Moment hierarchy for the spin-1/2 Heisenberg model on a bond-depleted checkerboard lattice, J = (1, 1, 1, 1)

Spins 1/2 sit on an infinite checkerboard lattice with 1/6 of its bonds removed. Its 2D cell has four sites (A, B1, B2, C), and B1(−1,0) is B1 shifted by (−1,0) cells. Each cell's ten bonds form four symmetry classes:
class 1, J₁ = 1: A–B1, A–B1(−1,0), A–B2(0,1), A–B2(−1,1) (making one-dimensional strands)
class 2, J₂ = 1: B1–C, B1–C(−1,0), B2–C, B2–C(−1,0) (making one-dimensional strands)
class 3, J₃ = 1: B1–B2 (making dimers)
class 4, J₄ = 1: A–A(1,0) (making chains)
H = Σ J Sᵢ·Sⱼ counts each bond once, with ħ = 1. Bound the ground-state energy per site, e.

Bounds and proved ranges are rounded outwards (lower ends down, upper ends up), and a tiny safety margin can shift even round values. Gaps and percentages come from the printed numbers.

Let c₁, c₂, c₃, c₄ be the means of ⟨S·S⟩ over each class. Then e = c₁ + c₂ + 0.25 c₃ + 0.25 c₄. Adding angular momenta shows 4c₁ ≥ −3/2 on a four-arm star (A, B1, B1(−1,0), B2(0,1), B2(−1,1)), 4c₂ ≥ −3/2 on a four-arm star (C, B1, B2, B1(1,0), B2(1,0)), 2c₁ + c₄ ≥ −3/4 on a triangle (A, B1, A(1,0)) and 2c₂ + c₃ ≥ −3/4 on a triangle (B1, B2, C). Multiplying by 0.125, 0.125, 0.25 and 0.25 and summing gives e ≥ −0.7500.

Any state bounds e from above. These repeat a unit along the given cell vectors, perhaps with commuting or disjoint gates on top, so that interval arithmetic can evaluate them on the infinite lattice.
optimized unit | repeated by | e ≤
four unentangled spins | (1,0) (0,1) | −0.375 + 10⁻⁶
four spins with 10 commuting gates exp(−iθSᶻSᶻ), one a bond, in local axes | (1,0) (0,1) | −0.5360
one 16-site cluster | (2,1) (2,−1) | −0.5336
one 16-site cluster joined by three 4-site gates | (2,1) (2,−1) | −0.5697

The matrix ⟨P†Q⟩ over any list of operators is positive semidefinite in every state. A ground state averaged over symmetries keeps its energy, so entries can be equated under translations and 4 point operations, and many vanish or coincide by spin symmetries and time reversal. Optimizing over the remaining entries, or moments, is a semidefinite program, whose dual certificate is verified in interval arithmetic. Lists are centred on A, B1 and C, with 1 included, and reach is the sum of an operator's sites' distances from the centre, in bonds. For example, with A, B1, A(1,0) as sites 0 to 2, the matrix's real part, summed over components, includes
P \ Q | S₀ | S₁ | S₂ | iS₀×S₁ | iS₀×S₂
S₀ | 3/4 | c₁ | c₄ | −c₁ | −c₄
S₁ | c₁ | 3/4 | c₁ | c₁ | 0
S₂ | c₄ | c₁ | 3/4 | 0 | c₄
iS₀×S₁ | −c₁ | c₁ | 0 | 3/8 − (1/2)c₁ | (1/2)c₁
iS₀×S₂ | −c₄ | 0 | c₄ | (1/2)c₁ | 3/8 − (1/2)c₄

rung | operators added (how many at each centre) | moments | e ≥ | relative gap to −0.5697 | uncertified c₁, c₂, c₃, c₄ | seconds
1 | Sᵢ to reach 1 (7+6+5) | 14 | −1.1251 | 97% | −0.749, −0.749, 0.748, 0.748 | <0.1
2 | Sᵢ to reach 3 (43+37+29) | 100 | −1.1251 | 97% | −0.749, −0.750, 0.748, 0.748 | 0.1
3 | Sᵢ·Sⱼ on bonds to reach 4 (44+31+22) | 258 | −0.7870 | 38% | −0.453, −0.382, 0.035, 0.155 | 0.2
4 | Sᵢ×Sⱼ on bonds to reach 3 (28+22+18) | 444 | −0.6288 | 10% | −0.334, −0.322, 0.046, 0.061 | 0.3
5 | rank-2 SᵢSⱼ on bonds to reach 3 (28+22+18) | 444 | −0.6288 | 10% | −0.334, −0.322, 0.046, 0.061 | 0.3
6 | products of spins two steps apart to reach 2 (81+54+36) | 1020 | −0.6223 | 9.2% | −0.328, −0.321, 0.048, 0.058 | 1
7 | three-spin products to reach 2 (60+40+24) | 1312 | −0.6149 | 7.9% | −0.339, −0.323, 0.088, 0.102 | 2
8 | Sᵢ·Sⱼ on bonds to reach 6 (90+74+56); Sᵢ×Sⱼ on bonds to reach 5 (70+58+46); rank-2 SᵢSⱼ on bonds to reach 5 (70+58+46); products of spins two steps apart to reach 3 (165+108+72); three-spin products to reach 3 (140+100+72) | 4350 | −0.6048 | 6.2% | −0.340, −0.323, 0.110, 0.122 | 34
Rank 2 is the symmetric traceless part of the tensor product, and pairs two steps apart get all three products. Three-spin products live on connected triples, as Sᵢ(Sⱼ·Sₖ) and Sᵢ·(Sⱼ×Sₖ). The levels of a three-arm star require 2c₁ + c₂ ≥ −1.25, but rungs 1, 2 and 3 have −2.247, −2.248 and −1.288. Rung 4 has −0.990.

Starting from rung 7's −0.6149, each group of operators is either dropped or extended by one shell, and the extensions' gains were used to choose rung 8:
operators | e ≥ if dropped | next reach (how many) | moments | e ≥ if extended
Sᵢ | −0.6268 | 4 (69+66+61) | 2098 | −0.6141
Sᵢ·Sⱼ on bonds | −0.6153 | 5 (70+58+46) | 1642 | −0.6137
Sᵢ×Sⱼ on bonds | −0.6245 | 4 (44+31+22) | 1621 | −0.6142
rank-2 SᵢSⱼ on bonds | −0.6149 | 4 (44+31+22) | 1621 | −0.6149
products of spins two steps apart | −0.6218 | 3 (165+108+72) | 2181 | −0.6128
three-spin products | −0.6223 | 3 (140+100+72) | 1800 | −0.6094
Dropping Sᵢ costs most, 0.0119 or 26% of that rung's gap. Of the extensions that were run, that of three-spin products gains most, 0.0055 or 12% of that rung's gap. Adding Sᵢ·Sⱼ on bonds gained 0.3381 at first, but only 0.0004 of that is lost by dropping them now.

Rung 8 raises the −0.7500 worked out above to −0.6048, with a separate certificate that isn't printed. So −0.6048 ≤ e ≤ −0.5697, which is 0.1947 to 0.2298 below the unentangled state's −0.375. Diagonalizing 20 sites with periods (3,1) (2,−1) gives an uncertified −0.6017. Minimizing and maximizing a mean under rung 7 and e ≤ −0.5697 bounds it too.
symmetry-averaged mean | rung 8, uncertified | best trial state | proved range
c₁ | −0.340 | −0.337 | −0.366 to −0.196
c₂ | −0.323 | −0.313 | −0.365 to −0.197
c₃ | 0.110 | 0.158 | not run
c₄ | 0.122 | 0.162 | −0.250 to 0.241
S·S on A–C(−1,0) (2 steps) | 0.167 | not run | −0.051 to 0.241
S·S on A–C (2 steps) | 0.144 | not run | −0.066 to 0.229
S·S on A–A(0,1) (3 steps) | 0.053 | not run | ≥ −0.442
S·S on A–B2(1,0) (3 steps) | −0.159 | not run | not run
S·S on A–B1(0,−1) (4 steps) | −0.090 | not run | not run

At other values of J₂, rung 7 and a state with commuting gates, its repeating unit and angles chosen afresh for each row, give these bounds, beside the rung's uncertified means:
J₂ | e ≥ | e ≤ | relative gap | c₁ | c₂ | c₃ | c₄ | S·S on A–C(−1,0)
0.25 | −0.4335 | −0.3746 | 16% | −0.34 | −0.09 | −0.39 | 0.09 | 0.07
0.5 | −0.4714 | −0.4019 | 17% | −0.34 | −0.22 | −0.19 | 0.10 | 0.12
0.75 | −0.5371 | −0.4602 | 17% | −0.34 | −0.29 | −0.005 | 0.10 | 0.15
1.25 | −0.6972 | −0.6139 | 14% | −0.34 | −0.33 | 0.13 | 0.11 | 0.17
1.5 | −0.7814 | −0.6931 | 13% | −0.34 | −0.34 | 0.15 | 0.12 | 0.18
2 | −0.9531 | −0.8545 | 12% | −0.33 | −0.35 | 0.18 | 0.12 | 0.18